Slicing a valley into transverse oscillators

(a) A particle in two dimensions has H = −∇² + V with V = x⁴ + 64(y − x)² (ħ²/2m = 1). E₀ is its lowest energy. Bound E₀ from below by solving for y at fixed x, and from above by a trial state.
(b) As in (a), with V = 4x⁴ + 64(y − x)².

Bounds are rounded outwards (lower ones down, upper ones up). Gaps and percentages come from the rounded numbers as printed.

(a) At fixed x the y oscillator has energy at least 8. So E₀ is at least the lowest level of a particle on the line, for which now V = x⁴ + 8. Its ground state is even, so work on x > 0. For real W(x), integrating ‖ψ′ + Wψ‖² by parts gives H = A†A + U, with A = d/dx + W and U = V + W′ − W² (W(0) = 0 leaves no boundary term). As A†A ≥ 0, E₀ ≥ inf U, and a number lies under U if the difference can be written with no negative term.

With W = ax, U = x⁴ − a²x² + a + 8, and inf U is largest near a = 1.00. For W = x,
  W′ = 1 and W² = x²
  U = x⁴ − x² + 9
  U − 35/4 = x⁴ − x² + 1/4 = (x² − 1/2)² ≥ 0
so E₀ ≥ 35/4 = 8.75.

Upper bound, in the plane. Under ψ², let x and y − κx be independent Gaussians with variances α and β, and means 0. The Gaussian has ⟨H⟩ = 1/(4α) + 1/(4β) + κ²/(4β) + 3α² + 64β + 64α(1 − κ)², and α = 3/10, β = 1/12 and κ = 13/15 give E₀ ≤ 5/6 + 3 + 169/75 + 27/100 + 16/3 + 128/375 = 18047/1500 < 12.032.

So 8.750 ≤ E₀ ≤ 12.032, a gap of 27% of the zero-point energy. Numerically (uncertified) E₀ ≈ 12.0168. On the same scale the lower bound misses it by 27%, and the upper by 0.13%. The problem on the line has its level near 9.0604, so slicing causes 90% of the best lower bound's miss.

(b) At fixed x the y oscillator has energy at least 8. So E₀ is at least the lowest level of a particle on the line, for which now V = 4x⁴ + 8.

With W = ax, U = 4x⁴ − a²x² + a + 8, and inf U is largest near a = 1.59. For W = 2x,
  W′ = 2 and W² = 4x²
  U = 4x⁴ − 4x² + 10
  U − 9 = 4x⁴ − 4x² + 1 = 4(x² − 1/2)² ≥ 0
so E₀ ≥ 9.

With W = bx² + ax, U = (4 − b²)x⁴ − 2abx³ − a²x² + 2bx + a + 8, and inf U is largest near a = 1.50 and b = 0.707. For W = x²/2 + 3x/2,
  W′ = x + 3/2 and W² = x⁴/4 + 3x³/2 + 9x²/4
  U = 15x⁴/4 − 3x³/2 − 9x²/4 + x + 19/2
  U − 55/6 = 15x⁴/4 − 3x³/2 − 9x²/4 + x + 1/3 = (x − 2/3)²(15x²/4 + 7x/2 + 3/4) + 4x/9 ≥ 0
so E₀ ≥ 55/6 > 9.166.

Upper bound, in the plane. The Gaussian has ⟨H⟩ = 1/(4α) + 1/(4β) + κ²/(4β) + 12α² + 64β + 64α(1 − κ)², and α = 9/50, β = 2/25 and κ = 4/5 give E₀ ≤ 25/18 + 25/8 + 2 + 243/625 + 128/25 + 288/625 < 12.484.

So 9.166 ≤ E₀ ≤ 12.484, a gap of 27% of the zero-point energy. Numerically (uncertified) E₀ ≈ 12.4588. On the same scale the lower bounds 9.000 and 9.166 miss it by 28% and 26%, and the upper by 0.20%. The problem on the line has its level near 9.6832, so slicing causes 84% of the best lower bound's miss.